Raising a lower bound with T1 and T2 operators, a few at a time: two S–S σ bonds of S₄ as a flat ring with equal angles and spacing 3.10 Å

S₄, as a flat ring with equal angles and spacing 3.10 Å. We keep 4 electrons in 4 localized RHF/cc-pVDZ orbitals, and freeze the other 60. Filled in the mean field: 1 = σ(S1–S4), 2 = σ(S3–S4). Empty: 3 = σ*(S1–S4), 4 = σ*(S3–S4).

Let a_p and b_p remove an up and a down electron from orbital p, and E_pq = a_p†a_q + b_p†b_q. Then H = Σ h_pq E_pq + ½ Σ (pq|rs) (E_pq E_rs − δ_qr E_ps) is defined by these rounded integrals, with h_pq = h_qp and (pq|rs) = (qp|rs) = (rs|pq). Any others are set to zero. That can drop small repulsion integrals, apart from their mean field, which we add to h. With that and the rounding, this H is only a model of the active space. Energies are in millihartree.
h11 = −1201, h22 = −1201, h33 = −1083, h44 = −1083, h12 = −13, h13 = 136, h14 = 5, h23 = 5, h24 = 136, h34 = −6
(11|11) = 350, (11|22) = 226, (11|33) = 340, (11|44) = 227, (22|22) = 350, (22|33) = 227, (22|44) = 340, (33|33) = 346, (33|44) = 229, (44|44) = 346
(12|12) = 7, (13|13) = 136, (14|14) = 7, (23|23) = 7, (24|24) = 136, (34|34) = 8
(11|12) = 2, (11|14) = −2, (11|23) = −2, (11|24) = −71, (11|34) = 2, (22|12) = 2, (22|13) = −71, (22|14) = −2, (22|23) = −2, (22|34) = 2, (33|24) = −75, (44|13) = −75
(12|14) = −7, (12|23) = −7, (12|34) = 7, (13|24) = 47, (14|23) = 7, (14|34) = −7, (23|34) = −7

E₀ is the lowest energy of this finite-basis H for N↑ = 2 up and N↓ = 2 down electrons. Write u_p = a_p†a_p and d_p = b_p†b_p for the occupations. ⟨H⟩ is linear in the moments, the expectation values of normal-ordered products, which make up the reduced density matrices (RDMs). As H is real, we can take the state to be real, so that a product and its adjoint have the same moment. We also average every state over exchanging up and down, so that ⟨d1⟩ = ⟨u1⟩ and so on. Minimizing ⟨H⟩ over all values of the moments that meet a chosen set of necessary conditions is a semidefinite program, and gives a lower bound (the variational 2-RDM method, or bootstrap).

The N-representability conditions that we impose are:
- Sum rules: ⟨(N↑ − 2)X⟩ = ⟨(N↓ − 2)X⟩ = 0, where X is 1, a_p†a_q or b_p†b_q.
- The square O†O has ⟨O†O⟩ ≥ 0 for every real combination O of the operators in a chosen basis, so that their moment matrix ⟨A†B⟩ is positive semidefinite. It has a block for each way of changing N↑ and N↓, up to exchanging them: a†a (with b†b and 1), a†b, aa, ba, a†a†, a†b†, a and a†. Complete blocks give the P (pair), Q (hole pair) and G (particle–hole) conditions.

For a cubic operator O, the three-body terms cancel in the anticommutator {O†, O} = O†O + OO†, which we take as its square. So ⟨{O†, O}⟩ ≥ 0 is one more condition on the same moments (Erdahl). Cubic operators in the basis get blocks of their own, with entries ⟨{A†, B}⟩. The blocks are a†aa (with b†ba) and b†aa, which if complete give the T2 condition, and aaa and baa, which give T1. As in the T2′ condition, block a†aa can also take linear operators L′ and L″, through ⟨(O + L′)†(O + L′) + (O + L″)(O + L″)†⟩ ≥ 0. We still write this as ⟨{O†, O}⟩, counting L′ and L″ among O's terms and marking them, as in a1′ and a1″.

This H is small enough to diagonalize, so we do that first. To make a trial state, we take the main kets of the exact lowest state, and optimize and round their amplitudes. This trial state, which we don't normalize, gives an upper bound. In its kets, pq creates the singlet pair a_p†b_q† + a_q†b_p†, and pp creates a_p†b_p†.
ψ = 100|11 22⟩ − 45|11 44⟩ − 45|22 33⟩ + 21|33 44⟩ + 14|12 34⟩ + 5|13 24⟩ − |12 33⟩ − |12 44⟩
Its energy is U ≈ −3343.198, and its correlation energy, counted from its first ket, is 129. The orbitals hold 1.63, 1.63, 0.37 and 0.37 electrons. By the gap we mean U minus the lower bound, and by a gain or loss a rise or fall of the lower bound. We also use E₀ to judge our progress and decide when to stop.

We start with every linear and quadratic operator in the basis. The bound is then −3346.91.

At each step we look for single operators or small groups that would rule out the current minimizer, and shortlist them, mainly by cheap estimates that use ψ. We try each candidate by solving again, and keep the one that raises the bound most per operator. Those that we show or work through are picked afterwards: the winner, and a sample that favours large gains and violations. Choices are made before rounding, and ties or very near ties are broken arbitrarily. Gains, losses and computed bounds follow from the rounded gaps, so a very small gain or loss shows as zero. Moments, matrix entries, weights and other diagnostics are each rounded from unrounded values, so they can disagree in the last digits, or show as zero when small. Numbers are computed in floating point unless they are called proved. Proved bounds are rounded outwards, and the windows between them come from the printed numbers, as do percentages. By the minimizer we mean the optimal moments, taken near their analytic centre if they aren't unique.

In tables, O combines the new operators, and perhaps some already in the basis, so that its square has a negative average at the minimizer.

Steps 1 to 3, showing only what we keep:
step | gap | add | O | ⟨{O†, O}⟩ | in ψ | gain
1 | 3.71 | b1†a3a1, b2†a4a1, b2†a3a2 | b1†a3a1 − 0.9 b2†a3a2 − 0.5 b2†a4a1 | −0.046 | 0.0005 | 0.99
2 | 2.721 | b3†a3a1, b4†a4a1, b4†a3a2 | b4†a4a1 + 0.6 b1†a3a1 − 0.6 b3†a3a1 + 0.4 b4†a3a2 | −0.032 | 0.0095 | 0.904
3 | 1.817 | b1†a2a1, b2†a2a1, b3†a4a1 | b1†a2a1 + 0.4 b2†a2a1 − 0.1 b3†a4a1 | −0.011 | 0.0006 | 0.412

The dual solution is a certificate: it writes ⟨H⟩ as the bound plus nonnegative terms, such as weighted squares. A term's slack is its value in ψ, so the slacks add up to the gap and show where the bound, or ψ, falls short. In a tight certificate, an operator's square can therefore have a large weight only if the operator nearly annihilates ψ. A certificate's split into squares isn't unique, so squares that we quote in different places can come from different splits. If a square averages to −v at the minimizer, forcing it up to zero should raise the bound by about kv²/2, where k is its stiffness. A new operator often gains more than that, since it allows other squares too. One extra solve gives the stiffness of every square: 1/k = gᵀ(∇²Φ)⁻¹g, where g is the gradient of that average with respect to the independent moments, and Φ = −μ Σ log det is the interior-point solver's barrier, summed over the blocks and scalar inequalities, at the central path's point with μ = gap/200.

Step 4. The gap is 1.405. We try 24 candidates, and show 10.
Slack in each block or other part of the certificate, leaving out any that rounds to zero: a†a 0.49, a†b 0.30, ba 0.36, a†b† 0.17, b†aa 0.09.
Terms with most slack, taking at most one from each block: the square of b4a3 + b3a4 − 0.47 b4a4 − 0.42 b3a3 + … with weight 8.2 has 0.28; the square of a1†a3 + b1†b3 + 0.51 a2†a4 + 0.54 + … with weight 96 has 0.26; the square of a1†b1 − 0.89 a4†b4 + 0.84 a2†b2 + 0.83 a1†b3 + … with weight 6.6 has 0.22.
add | lowest eigenvector of the enlarged matrix | eigenvalue −v | eigenvector's square in ψ | k | kv²/2 | gain
b4†b3a1, b4†b1a3, b4†b2a4 | 0.9 b4†b1a3 + 0.3 b4†b2a4 + 0.2 b4†b3a1 | −0.0014 | 0.0025 | 5100 | 0.005 | 0.001
b1†a4a1 | 0.9 b2†a2a1 − 0.3 b1†a4a1 − 0.2 b3†a3a1 + 0.2 b4†a4a1 + … | −0.0014 | 0.0014 | 4000 | 0.004 | 0.009
b1†a4a2, b3†a4a3, b4†a4a2 | 0.5 b4†a4a2 + 0.5 b1†a2a1 + 0.4 b3†a4a3 − 0.3 b1†a4a2 + … | −0.010 | 0.0006 | 1800 | 0.090 | 0.123
b3†a3a2 | 0.7 b3†a3a2 − 0.5 b3†a3a1 + 0.4 b1†a2a1 + 0.2 b1†a3a1 + … | −0.0017 | 0.00013 | 3000 | 0.004 | 0.024
b3†a4a2 | 0.7 b3†a4a2 − 0.5 b2†a2a1 − 0.5 b4†a4a1 − 0.1 b3†a3a1 + … | −0.0046 | 0.0010 | 490 | 0.005 | 0.012
b4†a2a1 | 0.5 b1†a2a1 − 0.4 b1†a3a1 − 0.4 b2†a2a1 + 0.1 b4†a2a1 + … | −0.0018 | 0.0023 | 26000 | 0.042 | 0.088
b4†a2a1, b4†a3a1, b4†a4a3 | 0.6 b4†a4a3 + 0.5 b4†a3a1 + 0.4 b1†a3a1 − 0.3 b2†a3a2 + … | −0.010 | 0.0016 | 2400 | 0.12 | 0.290
b4†a4a2 | 0.7 b1†a2a1 + 0.6 b4†a4a2 − 0.2 b3†a4a1 + 0.2 b4†a4a1 + … | −0.0064 | 0.00041 | 3100 | 0.063 | 0.066
b4†a4a3 | 0.7 b4†a4a3 + 0.6 b1†a3a1 − 0.2 b2†a4a1 − 0.1 b3†a3a1 + … | −0.0064 | 0.00050 | 4300 | 0.088 | 0.108
b4a2a1, b2a3a2, b1a4a2 | 0.8 b4a2a1 − 0.6 b1a4a2 − 0.2 b2a3a2 | −0.0060 | 0.00044 | 3800 | 0.068 | 0.054
We keep b4†a4a3, which takes two electrons from σ*(S1–S4) and σ*(S3–S4) and puts one into σ*(S3–S4).

Step 5. The gap is 1.297. We try 23 candidates, and show 10.
(a) The minimizer has ⟨a1†b3†b4a2⟩ = −0.007 (0.000 in ψ; coefficient 28 in ⟨H⟩, counting every term with this moment) and ⟨u1d4⟩ = 0.154 (0.149 in ψ). For A = b1†a4a2, B = b2†a3a2 and C = b1†a3a1,
⟨{A†, A}⟩ = ⟨u1⟩ − ⟨u1d2⟩ − ⟨u1d4⟩ + ⟨u2u4⟩ = 0.000
⟨{A†, B}⟩ = −⟨a1†b3†b4a2⟩ = 0.0066, ⟨{B†, B}⟩ = ⟨u2⟩ + ⟨u2u3⟩ − ⟨u2d2⟩ − ⟨u2d3⟩ = 0.014
⟨{A†, C}⟩ = ⟨a1†a3†a4a2⟩ = 0.000, ⟨{B†, C}⟩ = −⟨a1†b2†b1a2⟩ = −0.018, ⟨{C†, C}⟩ = ⟨u1⟩ + ⟨u1u3⟩ − ⟨u1d1⟩ − ⟨u1d3⟩ = 0.025
So O = A − 0.8B − 0.5C has ⟨{O†, O}⟩ = −0.010, against less than 0.0001 in ψ.
Adding b1†a4a2 would give the enlarged matrix the lowest eigenvalue −0.0069, whose eigenvector's square has stiffness 380, which suggests a gain of 0.009. It gains 0.037.
(b) The minimizer has ⟨u1u2⟩ = 0.654 (0.664 in ψ). For A = b2†a2a1, B = b1†a3a1, C = b4†a4a1 and D = b4†a2a1,
⟨{A†, A}⟩ = ⟨u2⟩ + ⟨u1u2⟩ − ⟨u1d2⟩ − ⟨u2d2⟩ = 0.0017
⟨{A†, B}⟩ = −⟨a1†b2†b3a2⟩ = −0.0010, ⟨{B†, B}⟩ = ⟨u1⟩ + ⟨u1u3⟩ − ⟨u1d1⟩ − ⟨u1d3⟩ = 0.0252
⟨{A†, C}⟩ = −⟨a2†b4†b2a4⟩ = 0.0046, ⟨{B†, C}⟩ = −⟨a1†b4†b3a4⟩ = 0.0012, ⟨{C†, C}⟩ = ⟨u4⟩ + ⟨u1u4⟩ − ⟨u1d4⟩ − ⟨u4d4⟩ = 0.013
⟨{A†, D}⟩ = ⟨a2†a4⟩ − ⟨d1a2†a4⟩ − ⟨d2a2†a4⟩ = 0.0084, ⟨{B†, D}⟩ = −⟨a1†b2†b3a4⟩ = 0.117, ⟨{C†, D}⟩ = ⟨u1a2†a4⟩ − ⟨d4a2†a4⟩ = −0.008, ⟨{D†, D}⟩ = ⟨u4⟩ + ⟨u1u2⟩ − ⟨u1d4⟩ − ⟨u2d4⟩ = 0.68
So O = A + 0.5B − 0.4C − 0.1D has ⟨{O†, O}⟩ = −0.0023, against 0.0025 in ψ.
Adding b4†a2a1 would give eigenvalue −0.0027 and stiffness 14000, so we expect 0.051. It gains 0.113.
Gains from other candidates: b2†a4a3 → 0.097; b3†a2a1 → 0.054; b3†a3a2 → 0.061; b3†a4a2 → 0.008; b3a2a1 and b3a3a1 → 0.011; b3a2a1 and b1a3a2 → 0.031; b1a3a1 and b2a3a2 → 0.009; b3a4a1 and b1a4a3 → 0.011.
We keep b4†a2a1, which takes two electrons from σ(S1–S4) and σ(S3–S4) and puts one into σ*(S3–S4).

Step 6. The gap is 1.184. We try 23 candidates.
As a check, we then solve for each operator not yet in block b†aa, with these gains: b1†a4a1 → 0.015; b1†a3a2 → 0.016; b1†a4a2 → 0.058; b1†a4a3 → 0.016; b2†a3a1 → 0.027; b2†a4a2 → 0.025; b2†a4a3 → 0.047; b3†a2a1 → 0.055; b3†a3a2 → 0.055; b3†a4a2 → 0.006; b3†a4a3 → 0.020; b4†a3a1 → 0.069; b4†a4a2 → 0.008.
The best of these is also the best of our candidates. We keep b4†a3a1, which takes two electrons from σ(S1–S4) and σ*(S1–S4) and puts one into σ*(S3–S4). The new certificate has b4†a3a1 in the square of b4†a3a1 − 0.18 b2†a3a2 + 0.16 b1†a3a1 − 0.07 b4†a4a3 + …, with weight 39, and its cross terms with b4†a3a1 supply 12 of the coefficient 20 of ⟨a1†a4⟩ in ⟨H⟩.

Step 7. The gap is 1.115. We try 22 candidates, and show 7.
(a) The minimizer has ⟨a1†b3†b4a2⟩ = −0.004 (0.000 in ψ; coefficient 28 in ⟨H⟩) and ⟨u2d3⟩ = 0.154 (0.149 in ψ). For A = b3†a3a2, B = b4†a3a1 and C = b3†a4a1,
⟨{A†, A}⟩ = ⟨u3⟩ + ⟨u2u3⟩ − ⟨u2d3⟩ − ⟨u3d3⟩ = 0.0135
⟨{A†, B}⟩ = −⟨a1†b3†b4a2⟩ = 0.0036, ⟨{B†, B}⟩ = ⟨u4⟩ + ⟨u1u3⟩ − ⟨u1d4⟩ − ⟨u3d4⟩ = 0.0007
⟨{A†, C}⟩ = ⟨a1†a4†a3a2⟩ = −0.0617, ⟨{B†, C}⟩ = −⟨a3†b3†b4a4⟩ = −0.0095, ⟨{C†, C}⟩ = ⟨u3⟩ + ⟨u1u4⟩ − ⟨u1d3⟩ − ⟨u3d4⟩ = 0.282
So O = A − 0.9B + 0.2C has ⟨{O†, O}⟩ = −0.0024, against 0.00016 in ψ.
Adding b3†a3a2 would give eigenvalue −0.0027 and stiffness 3900, so we expect 0.014. It gains 0.097.
(b) The minimizer has ⟨u2d3⟩ = 0.154 (0.149 in ψ) and ⟨d1a1†a2⟩ = 0.0057 (0.0030 in ψ; coefficient 8 in ⟨H⟩). For A = b2†a3a1, B = b2†a3a2 and C = b1†a3a1,
⟨{A†, A}⟩ = ⟨u2⟩ + ⟨u1u3⟩ − ⟨u1d2⟩ − ⟨u2d3⟩ = 0.0004
⟨{A†, B}⟩ = ⟨u3a1†a2⟩ − ⟨d2a1†a2⟩ = −0.0010, ⟨{B†, B}⟩ = ⟨u2⟩ + ⟨u2u3⟩ − ⟨u2d2⟩ − ⟨u2d3⟩ = 0.0143
⟨{A†, C}⟩ = ⟨a1†a2⟩ − ⟨d1a1†a2⟩ − ⟨d3a1†a2⟩ = −0.0014, ⟨{B†, C}⟩ = −⟨a1†b2†b1a2⟩ = −0.0189, ⟨{C†, C}⟩ = ⟨u1⟩ + ⟨u1u3⟩ − ⟨u1d1⟩ − ⟨u1d3⟩ = 0.0254
So O = A + 0.8B + 0.6C has ⟨{O†, O}⟩ = −0.0027, against 0.00020 in ψ.
Adding b2†a3a1 would give eigenvalue −0.0026 and stiffness 4500, so we expect 0.015. It gains 0.087.
Gains from other candidates: b3†a2a1 → 0.036; b3†a4a2 → 0.023; b3†a4a3 → 0.016; b3a4a1 and b1a4a3 → 0.014; b2a4a2 and b4a4a2 → 0.040.
We keep b3†a3a2, which takes two electrons from σ(S3–S4) and σ*(S1–S4) and puts one into σ*(S1–S4). To see why b3†a3a2 and b3†a4a1 go together, note that b3†a3a2|12 34⟩ = b3†a4a1|11 44⟩ and b3†a3a2|13 24⟩ = −b3†a4a1|11 44⟩. In ψ, |12 34⟩, |13 24⟩ and |11 44⟩ have amplitudes 14, 5 and −45, so they cancel in b3†a3a2 + 0.2 b3†a4a1. Its square averages to 0.00001 in ψ, against 0.011 for b3†a3a2 alone. The new certificate has b3†a3a2 in the square of b3†a3a2 + 0.73 b1†a2a1 − 0.27 b4†a3a1 + 0.14 b3†a4a1 + …, with weight 70, and its cross terms with b3†a3a2 supply 102 of the coefficient 272 of ⟨a1†b3†b1a3⟩ in ⟨H⟩.

Step 8. The gap is 1.018. We try 23 candidates, and show 9.
Slack by part: a†a 0.33, a†b 0.10, ba 0.28, a†b† 0.09, b†aa 0.22.
(a) The minimizer has ⟨u4⟩ = 0.1857 (0.1835 in ψ) and ⟨d4a2†a4⟩ = −0.0016 (0.0000 in ψ; coefficient 0 in ⟨H⟩). For A = b2a4a2 and B = b4a4a2,
⟨{A†, A}⟩ = 1 − 2⟨u2⟩ − ⟨u4⟩ + ⟨u2u4⟩ + ⟨u2d2⟩ + ⟨u2d4⟩ = 0.00053
⟨{A†, B}⟩ = −⟨a2†a4⟩ + ⟨d2a2†a4⟩ + ⟨d4a2†a4⟩ = −0.00085, ⟨{B†, B}⟩ = 1 − ⟨u2⟩ − 2⟨u4⟩ + ⟨u2u4⟩ + ⟨u2d4⟩ + ⟨u4d4⟩ = 0.00063
So O = A + 0.9B has ⟨{O†, O}⟩ = −0.00049, against 0.00011 in ψ.
Adding b2a4a2 and b4a4a2 would give eigenvalue −0.00027 and stiffness 670000, so we expect 0.024. They gain 0.025, though neither helps alone.
(b) The minimizer has ⟨d2a2†a3⟩ = 0.012 (0.000 in ψ; coefficient −8 in ⟨H⟩) and ⟨u1u2⟩ = 0.654 (0.664 in ψ). For A = b2†a2a1, B = b2†a3a1 and C = b4†a3a2,
⟨{A†, A}⟩ = ⟨u2⟩ + ⟨u1u2⟩ − ⟨u1d2⟩ − ⟨u2d2⟩ = 0.0023
⟨{A†, B}⟩ = ⟨u1a2†a3⟩ − ⟨d2a2†a3⟩ = −0.0020, ⟨{B†, B}⟩ = ⟨u2⟩ + ⟨u1u3⟩ − ⟨u1d2⟩ − ⟨u2d3⟩ = 0.0005
⟨{A†, C}⟩ = ⟨a1†b4†b2a3⟩ = −0.023, ⟨{B†, C}⟩ = −⟨a1†b4†b2a2⟩ = 0.000, ⟨{C†, C}⟩ = ⟨u4⟩ + ⟨u2u3⟩ − ⟨u2d4⟩ − ⟨u3d4⟩ = 0.28
So O = A + B + 0.1C has ⟨{O†, O}⟩ = −0.0030, against 0.00003 in ψ.
Adding b2†a3a1 would give eigenvalue −0.0021 and stiffness 10000, so we expect 0.022. It gains 0.093.
Gains from other candidates: b1†a3a2, b2†a3a1 and b2†a4a2 → 0.145; b1†a4a2 → 0.010; b2†a4a3 → 0.049; b3†a2a1 → 0.037; b3†a4a2 → 0.009; b4†a4a2 → 0.008; b2a3a1, b2a4a2 and b3a4a3 → 0.002.
We keep b2†a3a1, which takes two electrons from σ(S1–S4) and σ*(S1–S4) and puts one into σ(S3–S4). The new certificate has b2†a3a1 in the square of b4†a3a1 + 0.82 b2†a3a1 − 0.13 b4†a4a3 − 0.11 b4†a4a1 + …, with weight 147, and its cross terms with b2†a3a1 supply −241 of the coefficient −300 of ⟨d3a2†a4⟩ in ⟨H⟩.

Step 9. The gap is 0.925. We try 22 candidates, and show 11.
(a) The minimizer has ⟨u3u4⟩ = 0.024 (0.031 in ψ) and ⟨a2†b3†b4a3⟩ = 0.0023 (0.0000 in ψ; coefficient −28 in ⟨H⟩). For A = b3†a4a3, B = b4†a4a2 and C = b3†a4a1,
⟨{A†, A}⟩ = ⟨u3⟩ + ⟨u3u4⟩ − ⟨u3d3⟩ − ⟨u3d4⟩ = 0.0022
⟨{A†, B}⟩ = −⟨a2†b3†b4a3⟩ = −0.0023, ⟨{B†, B}⟩ = ⟨u4⟩ + ⟨u2u4⟩ − ⟨u2d4⟩ − ⟨u4d4⟩ = 0.0254
⟨{A†, C}⟩ = ⟨u4a1†a3⟩ − ⟨d3a1†a3⟩ = 0.0055, ⟨{B†, C}⟩ = −⟨a1†b4†b3a2⟩ = 0.0817, ⟨{C†, C}⟩ = ⟨u3⟩ + ⟨u1u4⟩ − ⟨u1d3⟩ − ⟨u3d4⟩ = 0.284
So O = A + B − 0.3C has ⟨{O†, O}⟩ = −0.0038, against 0.0034 in ψ.
Adding b3†a4a3 and b4†a4a2 would give eigenvalue −0.0041 and stiffness 760, so we expect 0.006. They gain 0.041, and separately they gain 0.038 and 0.010.
(b) The minimizer has ⟨u1d4⟩ = 0.157 (0.149 in ψ) and ⟨u2d3⟩ = 0.155 (0.149 in ψ). For A = b4†a3a1, B = b2†a3a1, C = b3†a3a1 and D = b2†a4a3,
⟨{A†, A}⟩ = ⟨u4⟩ + ⟨u1u3⟩ − ⟨u1d4⟩ − ⟨u3d4⟩ = 0.00051
⟨{A†, B}⟩ = ⟨a2†a4⟩ − ⟨d1a2†a4⟩ − ⟨d3a2†a4⟩ = −0.00036, ⟨{B†, B}⟩ = ⟨u2⟩ + ⟨u1u3⟩ − ⟨u1d2⟩ − ⟨u2d3⟩ = 0.0004
⟨{A†, C}⟩ = ⟨a3†a4⟩ − ⟨d1a3†a4⟩ − ⟨d3a3†a4⟩ = 0.0001, ⟨{B†, C}⟩ = ⟨a2†a3⟩ − ⟨d1a2†a3⟩ − ⟨d3a2†a3⟩ = −0.0006, ⟨{C†, C}⟩ = ⟨u3⟩ + ⟨u1u3⟩ − ⟨u1d3⟩ − ⟨u3d3⟩ = 0.0252
⟨{A†, D}⟩ = ⟨a1†b2†b4a4⟩ = 0.0078, ⟨{B†, D}⟩ = −⟨u3a1†a4⟩ + ⟨d2a1†a4⟩ = 0.0090, ⟨{C†, D}⟩ = ⟨a1†b2†b3a4⟩ = −0.117, ⟨{D†, D}⟩ = ⟨u2⟩ − ⟨u2d3⟩ − ⟨u2d4⟩ + ⟨u3u4⟩ = 0.676
So O = A + 0.9B − 0.4C − 0.1D has ⟨{O†, O}⟩ = −0.0012, against 0.0012 in ψ.
Adding b2†a4a3 would give eigenvalue −0.0012 and stiffness 93000, so we expect 0.067. It gains 0.111.
Gains from other candidates: b1†a4a1 → 0.014; b1†a4a1 and b2†a4a2 → 0.047; b1†a3a2 and b2†a4a2 → 0.052; b1†a4a2 → 0.008; b1†a4a3 → 0.019; b3†a2a1, b3†a4a3 and b4†a4a2 → 0.106; b3†a4a2 → 0.011; b3†a4a3 → 0.038; b3a2a1, b4a3a1 and b3a3a2 → 0.003.
We keep b2†a4a3, which takes two electrons from σ*(S1–S4) and σ*(S3–S4) and puts one into σ(S3–S4). Note that (b3†a3a1)†|12 34⟩ = −(b2†a4a3)†|11 22⟩. These kets have amplitudes 14 and 100 in ψ, so they cancel in the adjoint of b3†a3a1 + 0.14 b2†a4a3. Its square averages to 0.0081 in ψ, against 0.026 for b3†a3a1 alone.

Step 10. The gap is 0.814. We try 22 candidates, and show 5.
Gains from some candidates: b1†a3a2 → 0.025; b1†a4a3 → 0.015; b3†a2a1 → 0.028; b3†a4a2 → 0.001; b4a3a1, b3a3a2 and b4a4a2 → 0.000.
A larger group can help where its members can't. So when progress is slow, we may also add many of a block's operators at once, and repeatedly drop those that the certificate needs least. Of the groups along the way that are small enough for one step (never over 14) and keep over 15% of the gain that the pruning starts with, we take the one that gains most per operator. Blocks that are hardly violated or lack fewer than four operators are left out. A dash means that the operators added gain too little to be worth pruning, or that pruning left no such group. In block a†aa the pruning starts from only 64 of the missing operators.
block | lowest eigenvalue if complete | missing operators | gain from all | group left by pruning | its gain | per operator
a†aa | −0.018 | 96 | 0.587 | a1†a4a3, u4a2, d1a2, b1†b4a3, b1†b3a4, d2a2, b2†b4a4, b3†b4a1, a2″ | 0.304 | 0.034
b†aa | −0.0062 | 9 | 0.214 | b1†a4a1, b3†a2a1, b3†a4a3 | 0.148 | 0.049
baa | −0.0062 | 24 | 0.214 | b1a2a1, b3a2a1, b1a3a1, b2a3a1, b3a3a1, b4a3a1, b1a4a1, b2a4a1, b3a4a1, b1a3a2, b3a3a2, b1a4a3, b3a4a3, b4a4a3 | 0.160 | 0.011
We keep b1†a4a1, b3†a2a1 and b3†a4a3.

Step 11. The gap is 0.666. We try 16 candidates, and show 7.
Slack by part: a†a 0.13, a†b 0.08, ba 0.02, a†b† 0.23, b†aa 0.21.
Terms with most slack: the square of a1†b2† + a2†b1† + 0.97 a1†b1† + 0.72 a2†b2† + … with weight 6.7 has 0.20; the square of b3†a3a1 + 0.95 b2†a3a2 − 0.8 b1†a3a1 − 0.52 b2†a2a1 + … with weight 35 has 0.13; the square of a1†a3 + b1†b3 + 0.91 a2†a4 + 0.91 b2†b4 + … with weight 46 has 0.11.
Gains from some candidates: b1†a4a2 → 0.005; b1†a4a3 → 0.014; b3†a4a2 → 0.001; b1a2a1, b4a3a1 and b4a4a2 → 0.000; b1a3a1 and b1a4a2 → 0.000; b4a3a1, b3a3a2 and b4a4a2 → 0.000; b4a3a1 and b4a4a2 → 0.000.
We again add many operators at once and prune them. In block a†aa the pruning starts from only 64 of the missing operators.
block | lowest eigenvalue if complete | missing operators | gain from all | group left by pruning | its gain | per operator
a†aa | −0.017 | 96 | 0.451 | b1†b2a3, b3†b2a1, b3†b1a2, b3†b4a3, d3a4, b4†b2a2, d4a4, a4′, a4″ | 0.264 | 0.029
b†aa | −0.0060 | 6 | 0.066 | b1†a3a2, b1†a4a2, b1†a4a3, b3†a4a2, b4†a4a2 | 0.061 | 0.012
baa | −0.0060 | 24 | 0.066 | b1a2a1, b3a2a1, b1a3a1, b2a3a1, b3a3a1, b4a3a1, b1a4a1, b1a3a2, b3a3a2, b1a4a3, b3a4a3, b4a4a3 | 0.040 | 0.0033
We keep b1†b2a3, b3†b2a1, b3†b1a2, b3†b4a3, d3a4, b4†b2a2, d4a4, a4′ and a4″.

Step 12. The gap is 0.402. We try 51 candidates, and show 8.
add | eigenvector | −v | in ψ | k | kv²/2 | gain
a1†a3a2 | 0.6 d4a4 + 0.5 b4†b2a2 + 0.5 a4′ + 0.2 a1†a3a2 + … | −0.0015 | 0.0020 | 42000 | 0.047 | 0.045
a3†a2a1 | 0.7 a4′ + 0.5 b4†b2a2 + 0.4 d4a4 + 0.04 a3†a2a1 + … | −0.00067 | 0.00090 | 150000 | 0.034 | 0.029
a3†a4a2 | 0.5 a4′ + 0.5 d4a4 + 0.5 b4†b2a2 − 0.09 a3†a4a2 + … | −0.00019 | 0.0015 | 230000 | 0.004 | 0.007
b1†a4a2 | 0.7 b1†a4a2 + 0.6 b1†a3a1 − 0.2 b3†a3a1 − 0.1 b2†a4a1 + … | −0.0060 | 0.00041 | 140 | 0.003 | 0.008
b1†a4a3 | 0.6 b3†a3a2 − 0.5 b1†a2a1 + 0.4 b4†a4a1 + 0.05 b1†a4a3 + … | −0.00041 | 0.00085 | 88000 | 0.007 | 0.014
b2†a4a2 | 0.6 b2†a4a2 + 0.5 b3†a3a2 − 0.4 b1†a2a1 + 0.4 b2†a3a1 + … | −0.010 | 0.0019 | 350 | 0.018 | 0.036
b4†a4a2 | 0.6 b4†a4a2 + 0.5 b3†a4a3 + 0.4 b4†a3a1 + 0.3 b1†a4a1 + … | −0.011 | 0.0017 | 310 | 0.019 | 0.036
b3a3a1, b3a4a2 | b3a3a1 + 0.3 b3a4a2 | −0.0026 | 0.0024 | 340 | 0.001 | 0.001
We keep a1†a3a2, which takes two electrons from σ(S3–S4) and σ*(S1–S4) and puts one into σ(S1–S4).

Step 13. The gap is 0.357. We try 51 candidates, and show 8.
Slack by part: a†a 0.103, ba 0.012, a†b† 0.055, a†aa 0.083, b†aa 0.104.
Terms with most slack: the square of a1†a3 + b1†b3 + 0.92 a2†a4 + 0.92 b2†b4 + … with weight 43 has 0.10; the square of d4a4 + 0.85 b4†b2a2 + 0.77 a4′ − 0.46 a4″ + … with weight 20 has 0.08; the square of b2†a3a2 + 0.86 b4†a3a1 + 0.74 b4†a4a3 + 0.71 b4†a4a1 + … with weight 50 has 0.05.
add | eigenvector | −v | in ψ | k | kv²/2 | gain
a2†a3a1 | 0.5 d4a4 + 0.5 a4′ + 0.5 b4†b2a2 − 0.1 a2†a3a1 + … | −0.00024 | 0.0017 | 3900 | <0.001 | 0.000
a3†a2a1 | 0.7 a4′ + 0.5 b4†b2a2 + 0.3 d4a4 + 0.03 a3†a2a1 + … | −0.00042 | 0.00094 | 99000 | 0.009 | 0.017
a3†a4a2, b3†b1a1, a3′ | 0.6 d4a4 + 0.5 b4†b2a2 + 0.5 a4′ − 0.3 a4″ + … | −0.00033 | 0.0016 | 200000 | 0.011 | 0.013
b3†b2a4 | 0.5 d4a4 + 0.5 b4†b2a2 + 0.4 a4′ + 0.4 b3†b2a4 + … | −0.00087 | 0.0019 | 14000 | 0.005 | 0.012
b1†a4a2 | 0.7 b1†a4a2 + 0.6 b1†a3a1 − 0.2 b2†a4a1 − 0.1 b3†a3a1 + … | −0.0019 | 0.00023 | 110 | <0.001 | 0.005
b1†a4a3 | 0.5 b3†a3a2 + 0.4 b3†a4a3 + 0.4 b4†a4a1 + 0.04 b1†a4a3 + … | −0.00021 | 0.00053 | 160000 | 0.004 | 0.009
b4†a4a2 | 0.7 b4†a3a1 + 0.6 b4†a4a2 + 0.3 b3†a4a3 − 0.2 b3†a4a1 + … | −0.0020 | 0.00014 | 120 | <0.001 | 0.001
b2a3a1, b1a4a1, b2a4a2 | 0.7 b2a4a2 + 0.6 b2a3a1 + 0.2 b1a4a1 | −0.0017 | 0.00015 | 100 | <0.001 | 0.000
We keep a3†a2a1, which takes two electrons from σ(S1–S4) and σ(S3–S4) and puts one into σ*(S1–S4).

Step 14. The gap is 0.340. We try 51 candidates, and show 10.
add | eigenvector | −v | in ψ | k | kv²/2 | gain
u2a4 | 0.7 a4′ + 0.5 b4†b2a2 − 0.3 u2a4 + 0.2 d4a4 + … | −0.00028 | 0.00071 | 470000 | 0.018 | 0.016
u3a4 | 0.6 a4′ + 0.5 b4†b2a2 + 0.3 d4a4 + 0.3 u3a4 + … | −0.00028 | 0.00067 | 470000 | 0.018 | 0.013
b1†b4a1 | 0.6 d4a4 + 0.5 b4†b2a2 + 0.4 a4′ + 0.2 b1†b4a1 + … | −0.00031 | 0.00069 | 370000 | 0.018 | 0.014
b1†b3a2 | 0.6 d4a4 + 0.5 b4†b2a2 + 0.4 a4′ − 0.08 b1†b3a2 + … | −0.00044 | 0.00068 | 180000 | 0.017 | 0.017
b2†b4a2 | 0.6 d4a4 + 0.5 b4†b2a2 + 0.4 a4′ − 0.3 b2†b4a2 + … | −0.00034 | 0.00069 | 230000 | 0.013 | 0.014
b3†b2a4 | 0.5 a4′ + 0.5 b4†b2a2 + 0.4 b3†b2a4 + 0.4 d4a4 + … | −0.0010 | 0.0016 | 12000 | 0.006 | 0.012
b1†a4a3 | 0.4 b3†a4a3 + 0.4 b4†a4a1 + 0.4 b3†a3a2 + 0.03 b1†a4a3 + … | −0.00015 | 0.00043 | 320000 | 0.004 | 0.008
b3†a4a2 | 0.7 b3†a4a2 + 0.6 b3†a3a1 − 0.2 b4†a3a2 − 0.1 b1†a3a1 + … | −0.0058 | 0.00029 | 98 | 0.002 | 0.002
b4†a4a2 | 0.7 b4†a3a1 + 0.6 b4†a4a2 + 0.3 b3†a4a3 − 0.2 b3†a4a1 + … | −0.0066 | 0.00034 | 120 | 0.003 | 0.006
b3a3a1, b3a4a2 | b3a3a1 + 0.3 b3a4a2 | −0.0020 | 0.0021 | 310 | 0.001 | 0.000
We keep b1†b3a2, which takes two electrons from σ(S3–S4) and σ*(S1–S4) and puts one into σ(S1–S4).

Step 15. The gap is 0.323. We try 52 candidates, and show 10.
add | eigenvector | −v | in ψ | k | kv²/2 | gain
a2†a3a1 | 0.7 a4′ + 0.5 b4†b2a2 + 0.3 d4a4 − 0.2 a2†a3a1 + … | −0.00070 | 0.0014 | 680 | <0.001 | 0.000
u2a3, b2†b1a4 | 0.6 d4a4 + 0.5 b4†b2a2 + 0.4 a4′ − 0.3 a4″ + … | −0.00012 | 0.00065 | 1200000 | 0.009 | 0.006
b3†b2a4 | 0.5 d4a4 + 0.5 b4†b2a2 + 0.4 b3†b2a4 + 0.4 a4′ + … | −0.0010 | 0.0013 | 12000 | 0.006 | 0.012
b1†a3a2 | 0.6 b1†a4a1 + 0.4 b3†a4a3 + 0.4 b1†a2a1 + 0.2 b1†a3a2 + … | −0.00018 | 0.000054 | 33000 | 0.001 | 0.003
b1†a4a2 | 0.7 b1†a4a2 + 0.7 b1†a3a1 − 0.2 b2†a4a1 − 0.07 b3†a3a1 + … | −0.0034 | 0.00020 | 93 | 0.001 | 0.004
b1†a4a3 | 0.5 b3†a4a3 − 0.4 b3†a3a1 − 0.4 b1†a4a1 + 0.03 b1†a4a3 + … | −0.00011 | 0.00035 | 410000 | 0.002 | 0.006
b2†a4a2 | 0.7 b2†a3a1 + 0.5 b2†a4a2 + 0.4 b1†a4a1 + 0.2 b3†a4a3 + … | −0.0027 | 0.00047 | 140 | 0.001 | 0.001
b3†a4a2 | 0.7 b3†a4a2 + 0.7 b3†a3a1 − 0.2 b4†a3a2 − 0.07 b1†a3a1 + … | −0.0034 | 0.00023 | 93 | 0.001 | 0.003
b4†a4a2 | 0.7 b4†a3a1 + 0.7 b4†a4a2 − 0.2 b3†a4a1 + 0.1 b3†a4a3 + … | −0.0035 | 0.00016 | 96 | 0.001 | 0.001
b2a3a1, b1a4a1, b2a4a2 | 0.7 b2a4a2 + 0.7 b2a3a1 + 0.2 b1a4a1 | −0.0033 | 0.00016 | 92 | 0.001 | 0.000
We keep b3†b2a4, which takes two electrons from σ(S3–S4) and σ*(S3–S4) and puts one into σ*(S1–S4).

Step 16. The gap is 0.311. We try 60 candidates, and show 7.
(a) The minimizer has ⟨a1†a3†a4a2⟩ = −0.013 (0.000 in ψ; coefficient 0 in ⟨H⟩). For A = b3†a4a2, B = b3†a3a1 and C = b4†a3a2,
⟨{A†, A}⟩ = ⟨u3⟩ + ⟨u2u4⟩ − ⟨u2d3⟩ − ⟨u3d4⟩ = 0.000
⟨{A†, B}⟩ = ⟨a1†a3†a4a2⟩ = −0.013, ⟨{B†, B}⟩ = ⟨u3⟩ + ⟨u1u3⟩ − ⟨u1d3⟩ − ⟨u3d3⟩ = 0.026
⟨{A†, C}⟩ = −⟨a3†b3†b4a4⟩ = −0.004, ⟨{B†, C}⟩ = −⟨a1†b4†b3a2⟩ = 0.083, ⟨{C†, C}⟩ = ⟨u4⟩ + ⟨u2u3⟩ − ⟨u2d4⟩ − ⟨u3d4⟩ = 0.28
So O = A + 0.9B − 0.3C has ⟨{O†, O}⟩ = −0.020, against 0.0003 in ψ.
Adding b3†a4a2 would give eigenvalue −0.011 and stiffness 96, so we expect 0.006. It gains 0.008.
(b) The minimizer has ⟨a1†a3†a4a2⟩ = −0.013 (0.000 in ψ; coefficient 0 in ⟨H⟩). For A = b3†b4a3, B = b2†b1a3, C = a1†a3a2 and D = b1†b2a3,
⟨{A†, A}⟩ = ⟨u3⟩ − ⟨u3u4⟩ − ⟨u3d3⟩ + ⟨u3d4⟩ = 0.0379
⟨{A†, B}⟩ = ⟨a1†a3†a4a2⟩ = −0.0127, ⟨{B†, B}⟩ = ⟨u2⟩ − ⟨u1u2⟩ + ⟨u1d3⟩ − ⟨u2d3⟩ = 0.0126
⟨{A†, C}⟩ = −⟨a1†b4†b3a2⟩ = 0.0831, ⟨{B†, C}⟩ = −⟨a1†b1†b2a2⟩ = −0.0040, ⟨{C†, C}⟩ = ⟨u1⟩ − ⟨u1u2⟩ − ⟨u1u3⟩ + ⟨u2u3⟩ = 0.289
⟨{A†, D}⟩ = ⟨a1†a4†a3a2⟩ = −0.0578, ⟨{B†, D}⟩ = 0, ⟨{C†, D}⟩ = −⟨a1†b2†b1a2⟩ = −0.018, ⟨{D†, D}⟩ = ⟨u1⟩ − ⟨u1u2⟩ − ⟨u1d3⟩ + ⟨u2d3⟩ = 0.302
So O = A + 0.7B − 0.3C + 0.2D has ⟨{O†, O}⟩ = −0.0048, against 0.0094 in ψ.
Adding b2†b1a3 would give eigenvalue −0.0059 and stiffness 130, so we expect 0.002. It gains 0.003.
Gains from other candidates: u1a4, a2†a3a1 and u2a4 → 0.007; a2†a3a1 and u2a4 → 0.007; b1†a4a2 → 0.003; b4†a4a2 → 0.002; b1a3a1, b2a3a2 and b1a4a2 → 0.001.
We keep b3†a4a2, which takes two electrons from σ(S3–S4) and σ*(S3–S4) and puts one into σ*(S1–S4).

Step 17. The gap is 0.303. We try 69 candidates, and show 13.
(a) The minimizer has ⟨u1d2⟩ = 0.677 (0.681 in ψ) and ⟨u1u2⟩ = 0.659 (0.664 in ψ). For A = b3a2a1, B = b2a3a1 and C = b1a3a2,
⟨{A†, A}⟩ = 1 − ⟨u1⟩ − ⟨u2⟩ − ⟨u3⟩ + ⟨u1u2⟩ + ⟨u1d3⟩ + ⟨u2d3⟩ = 0.00268
⟨{A†, B}⟩ = ⟨a2†b3†b2a3⟩ = 0.00818, ⟨{B†, B}⟩ = 1 − ⟨u1⟩ − ⟨u2⟩ − ⟨u3⟩ + ⟨u1u3⟩ + ⟨u1d2⟩ + ⟨u2d3⟩ = 0.02577
⟨{A†, C}⟩ = −⟨a1†b3†b1a3⟩ = 0.00541, ⟨{B†, C}⟩ = ⟨a1†b2†b1a2⟩ = 0.01766, ⟨{C†, C}⟩ = 1 − ⟨u1⟩ − ⟨u2⟩ − ⟨u3⟩ + ⟨u1d2⟩ + ⟨u1d3⟩ + ⟨u2u3⟩ = 0.01220
So O = A − 0.9B + 0.9C has ⟨{O†, O}⟩ = −0.00016, against 0.000033 in ψ.
Adding b3a2a1, b2a3a1 and b1a3a2 would give eigenvalue −0.000068 and stiffness 7800, so we expect less than 0.001. They gain 0.000.
(b) The minimizer has ⟨u1u2⟩ = 0.659 (0.664 in ψ) and ⟨u2d3⟩ = 0.1519 (0.1488 in ψ). For A = b3†a3a2, B = b1†a2a1, C = b1†a4a2 and D = b3†a4a1,
⟨{A†, A}⟩ = ⟨u3⟩ + ⟨u2u3⟩ − ⟨u2d3⟩ − ⟨u3d3⟩ = 0.01214
⟨{A†, B}⟩ = ⟨a1†b3†b1a3⟩ = −0.005407, ⟨{B†, B}⟩ = ⟨u1⟩ + ⟨u1u2⟩ − ⟨u1d1⟩ − ⟨u1d2⟩ = 0.00269
⟨{A†, C}⟩ = −⟨a1†b3†b4a3⟩ = 0.00071, ⟨{B†, C}⟩ = ⟨d1a1†a4⟩ − ⟨u2a1†a4⟩ = −0.00037, ⟨{C†, C}⟩ = ⟨u1⟩ − ⟨u1d2⟩ − ⟨u1d4⟩ + ⟨u2u4⟩ = 0.00033
⟨{A†, D}⟩ = ⟨a1†a4†a3a2⟩ = −0.05754, ⟨{B†, D}⟩ = −⟨a1†b4†b2a3⟩ = 0.02642, ⟨{C†, D}⟩ = −⟨a1†b1†b3a2⟩ = −0.00249, ⟨{D†, D}⟩ = ⟨u3⟩ + ⟨u1u4⟩ − ⟨u1d3⟩ − ⟨u3d4⟩ = 0.2758
So O = A − 0.8B − 0.7C + 0.28D has ⟨{O†, O}⟩ = −0.00019, against 0.000032 in ψ.
Adding b1†a4a2 would give eigenvalue −0.00025 and stiffness 68000, so we expect 0.002. It gains 0.008.
Gains from other candidates: u2a4 → 0.005; u3a2 → 0.001; b1†b4a4 → 0.001; b2†b1a4 → 0.003; b4†b2a1 → 0.005; b4†b2a3 → 0.001; b4†b1a4 → 0.000; b1†a3a2 → 0.004; b1†a3a2, b1†a4a2 and b4†a4a2 → 0.014; b1†a3a2 and b4†a4a2 → 0.006; b2†a4a2 → 0.002.
We keep b1†a4a2, which takes two electrons from σ(S3–S4) and σ*(S3–S4) and puts one into σ(S1–S4). The new certificate has b1†a4a2 in the square of b3†a4a3 − 0.82 b3†a4a2 − 0.76 b1†a4a1 − 0.5 b1†a4a2 + …, with weight 47.

Step 18. The gap is 0.295. We try 60 candidates, and show 10.
add | eigenvector | −v | in ψ | k | kv²/2 | gain
u1a3 | 0.6 d4a4 + 0.5 b4†b2a2 + 0.4 a4′ + 0.005 u1a3 + … | −0.000022 | 0.00060 | 1900000 | <0.001 | 0.001
u1a4 | 0.5 d4a4 − 0.5 a4″ + 0.4 b4†b2a2 + 0.3 u1a4 + … | −0.000063 | 0.00046 | 1100000 | 0.002 | 0.003
u2a4 | 0.5 a4′ + 0.5 b4†b2a2 + 0.5 d4a4 − 0.4 u2a4 + … | −0.00011 | 0.00055 | 560000 | 0.003 | 0.005
b3†b1a1 | 0.6 d4a4 + 0.5 b4†b2a2 + 0.4 a4′ − 0.002 b3†b1a1 + … | −0.0000055 | 0.00061 | 2000000 | <0.001 | 0.000
b4†b2a1 | 0.6 d4a4 + 0.5 b4†b2a2 + 0.4 a4′ − 0.012 b4†b2a1 + … | −0.00010 | 0.00055 | 930000 | 0.005 | 0.005
a3′ | 0.6 d4a4 + 0.5 b4†b2a2 + 0.4 a4′ + 0.017 a3′ + … | −0.000053 | 0.00060 | 1400000 | 0.002 | 0.002
b1†a3a2 | 0.6 b1†a4a1 + 0.4 b3†a4a3 + 0.3 b4†a4a1 + 0.2 b1†a3a2 + … | −0.00017 | 0.000046 | 110000 | 0.002 | 0.004
b1†a3a2, b4†a4a2 | 0.6 b1†a4a1 + 0.4 b3†a4a3 + 0.4 b4†a4a2 + 0.2 b4†a4a1 + … | −0.00027 | 0.000079 | 1300 | <0.001 | 0.006
b2†a4a2 | 0.5 b1†a4a1 + 0.5 b2†a4a2 + 0.4 b3†a4a3 − 0.4 b1†a2a1 + … | −0.00019 | 0.000019 | 2600 | <0.001 | 0.001
b3a2a1, b2a3a1, b1a3a2 | 0.6 b3a2a1 − 0.6 b2a3a1 + 0.6 b1a3a2 | −0.000077 | <0.0000001 | 6500 | <0.001 | 0.000
We keep u2a4, which takes two electrons from σ(S3–S4) and σ*(S3–S4) and puts one into σ(S3–S4). The new certificate has u2a4 in the square of a4′ + 0.82 b4†b2a2 + 0.7 d4a4 − 0.58 u2a4 + 0.17 b3†b2a4 + …, with weight 22, and its cross terms with u2a4 supply −4.3 of the coefficient −8 of ⟨d2a2†a3⟩ in ⟨H⟩.

Step 19. The gap is 0.290. We try 59 candidates, and show 10.
add | eigenvector | −v | in ψ | k | kv²/2 | gain
u1a3 | 0.6 a4′ + 0.5 b4†b2a2 + 0.4 d4a4 + 0.005 u1a3 + … | −0.000017 | 0.00055 | 2000000 | <0.001 | 0.001
u1a4 | 0.5 b4†b2a2 + 0.5 d4a4 + 0.4 a4′ + 0.2 u1a4 + … | −0.000017 | 0.00058 | 1300000 | <0.001 | 0.000
b1†b4a2 | 0.6 a4′ + 0.5 b4†b2a2 + 0.4 d4a4 + 0.05 b1†b4a2 + … | −0.0000077 | 0.00055 | 1900000 | <0.001 | 0.000
b1†b2a4 | 0.6 a4′ + 0.5 b4†b2a2 + 0.5 d4a4 − 0.08 b1†b2a4 + … | −0.000084 | 0.00064 | 580000 | 0.002 | 0.003
b4†b2a1 | 0.5 a4′ + 0.5 d4a4 + 0.5 b4†b2a2 − 0.009 b4†b2a1 + … | −0.000050 | 0.00055 | 1600000 | 0.002 | 0.002
b4†b1a2 | 0.6 a4′ + 0.5 b4†b2a2 + 0.5 d4a4 − 0.01 b4†b1a2 + … | −0.000073 | 0.00051 | 1100000 | 0.003 | 0.004
b1†a3a2 | 0.6 b1†a4a1 + 0.4 b4†a4a1 + 0.3 b3†a4a3 + 0.2 b1†a3a2 + … | −0.00014 | 0.000034 | 140000 | 0.001 | 0.003
b1†a3a2, b4†a4a2 | 0.7 b3†a4a3 + 0.6 b4†a4a2 + 0.4 b1†a4a1 − 0.2 b3†a4a1 + … | −0.0011 | 0.00006 | 590 | <0.001 | 0.007
b2†a4a2 | 0.6 b3†a3a2 + 0.4 b1†a4a1 + 0.4 b2†a4a2 − 0.4 b1†a2a1 + … | −0.00074 | 0.000092 | 1000 | <0.001 | 0.002
b4†a4a2 | 0.7 b3†a4a3 + 0.6 b4†a4a2 + 0.2 b1†a4a2 − 0.2 b3†a4a1 + … | −0.00061 | 0.00028 | 1100 | <0.001 | 0.001
We keep b4†b1a2, which takes two electrons from σ(S1–S4) and σ(S3–S4) and puts one into σ*(S3–S4).

Steps 20 and 21, showing only what we keep:
step | gap | add | O | ⟨{O†, O}⟩ | in ψ | gain
20 | 0.286 | b1†b2a4 | (no short one found with round coefficients and a sizeable violation) | – | – | 0.004
21 | 0.282 | b1†a3a2 | b1†a4a1 + 0.8 b3†a4a3 + 0.7 b2†a2a1 + 0.52 b4†a4a1 + 0.28 b1†a3a2 + 0.19 b4†a3a2 | −0.00018 | 0.00018 | 0.004

At step 18 we also tried adding many operators at once and pruning them, but got no better small group. With 37 operators added, the bound is −3343.476 and the gap is 0.278. We stop here to keep the program small.

To judge what completing one block would gain, we can add up kv²/2 over the negative eigenvectors that it would have at the last minimizer:
block | lowest eigenvalue | Σ kv²/2 | gain
a†aa | −0.0033 | 0.044 | 0.068
b†aa | −0.0016 | 0.002 | 0.008
aaa | 0 | 0 | 0.000
baa | −0.0016 | 0.002 | 0.008
Completing every cubic block would leave a gap of 0.207.

To see which of the first 18 choices still matter, we take each out of the final basis in turn:
operators | gain when added | loss if removed now
b1†a3a1, b2†a4a1, b2†a3a2 | 0.99 | 1.483
b3†a3a1, b4†a4a1, b4†a3a2 | 0.904 | 1.413
b1†a2a1, b2†a2a1, b3†a4a1 | 0.412 | 0.304
b4†a4a3 | 0.108 | 0.209
b4†a2a1 | 0.113 | 0.043
b4†a3a1 | 0.069 | 0.056
b3†a3a2 | 0.097 | 0.047
b2†a3a1 | 0.093 | 0.068
b2†a4a3 | 0.111 | 0.035
b1†a4a1, b3†a2a1, b3†a4a3 | 0.148 | 0.124
b1†b2a3, b3†b2a1, b3†b1a2, b3†b4a3, d3a4, b4†b2a2, d4a4, a4′, a4″ | 0.264 | 0.359
a1†a3a2 | 0.045 | 0.004
a3†a2a1 | 0.017 | 0.035
b1†b3a2 | 0.017 | 0.005
b3†b2a4 | 0.012 | 0.011
b3†a4a2 | 0.008 | 0.011
b1†a4a2 | 0.008 | 0.007
u2a4 | 0.005 | 0.004

Call an orbital full if it holds over 1.5 electrons in ψ, empty if under 0.5, and otherwise half-full. This is what the bound loses when a whole class of operators is taken out of the basis, leaving aside the constant and any linear operators:
takes electrons from | puts them into | operators | loss
empty, full | full | 12 | 1.782
full, full | empty | 7 | 0.536
empty, empty | empty | 5 | 0.463
empty, full | empty | 8 | 1.672
full, full | full | 2 | 0.274
empty, empty | full | 1 | 0.035

A cheaper search takes the candidate with the highest score per operator at each step, without trying the others. Let −v be the lowest eigenvalue that the candidate's block would have at the minimizer, and s the average in ψ of that eigenvector's square. From the same start, each score picks up to 13 operators, and stops sooner if it finds no candidate that fits. These are its picks, and the gap after each:
By the violation v: b1†a3a1, b2†a4a1 and b2†a3a2 → 2.721; b4†a4a1 → 2.518; b2†a2a1 → 2.402; b1†a4a2 → 2.374; b1†a2a1 → 2.293; b4†a3a2 → 2.043; b3†a3a1 → 1.539; b4†a4a3 → 1.397; b2†a3a1 → 1.347; b1†a4a3 → 1.194; b4†a3a1 → 1.152.
By the relative violation v/(v + s): b1†a4a2 → 3.71; b2†a3a1 → 3.71; b3†a4a2 → 3.71; b4†a3a1 → 3.71; b3†a4a3 → 3.68; b1†a3a2 → 3.66; b1†a4a1 → 3.34; b2†a4a2 → 2.396; b1†a2a1 → 2.204; b3†a3a2 → 2.109; b3†a4a1 → 1.900; b4†a4a2 → 1.316; b2†a2a1 → 1.269.
By their product v²/(v + s): b1†a3a1, b2†a4a1 and b2†a3a2 → 2.721; b2†a2a1 → 2.559; b4†a4a1 → 2.402; b1†a4a2 → 2.374; b4†a3a2 → 2.153; b3†a3a1 → 1.722; b1†a2a1 → 1.539; b4†a4a3 → 1.397; b2†a3a1 → 1.347; b3†a4a1 → 1.235; b4†a4a2 → 1.203.
By the estimate kv²/2, capped at gap × v/(v + s): b1†a3a1, b2†a4a1 and b2†a3a2 → 2.721; b3†a3a1, b4†a4a1 and b4†a3a2 → 1.817; b3a4a1 and b1a4a3 → 1.728; b2a4a3 → 1.666; b4a3a2 → 1.600; b3a3a2 → 1.453; b4†a2a1 → 1.401; b4†a3a1 → 1.370.
The search above left 1.018 after 13 operators.

The sum-of-squares certificate for the conditions that we chose, rounded to rational numbers and verified in exact arithmetic, proves E₀ ≥ −3343.477. These are some of its main squares:
weight | operator | slack
125 | a1†b1† + 0.45 a3†b3† + 0.1 a2†b2† − 0.07 a2†b4† + … | 0.019
39 | a1†a3 + b1†b3 + a2†a4 + b2†b4 + … | 0.097
81 | b3†a4a3 − 0.66 b3†a3a2 − 0.65 b1†a4a1 − 0.56 b2†a3a2 + … | 0.040
42 | b4†a4a1 + 0.87 b4†a4a3 + 0.76 b2†a3a2 + 0.65 b1†a2a1 + … | 0.022
29 | b3†a3a1 − 0.92 b1†a3a1 + 0.49 b2†a3a2 + 0.39 b1†a4a1 + … | 0.004
24 | a4′ + 0.8 b4†b2a2 + 0.66 d4a4 − 0.53 u2a4 + … | 0.034
Note that a1†b1†|22 33⟩ = a3†b3†|11 22⟩. These kets have amplitudes −45 and 100 in ψ, so they cancel in a1†b1† + 0.45 a3†b3†. Its square averages to 0.0001 in ψ, against 0.16 for a1†b1† alone.

With the trial state, we have proved −3343.477 ≤ E₀ ≤ −3343.198, a window of 0.279, or 0.22% of ψ's correlation energy. Our earlier diagonalization gave E₀ ≈ −3343.268, so the lower bound is off by 0.209 and the upper by 0.070.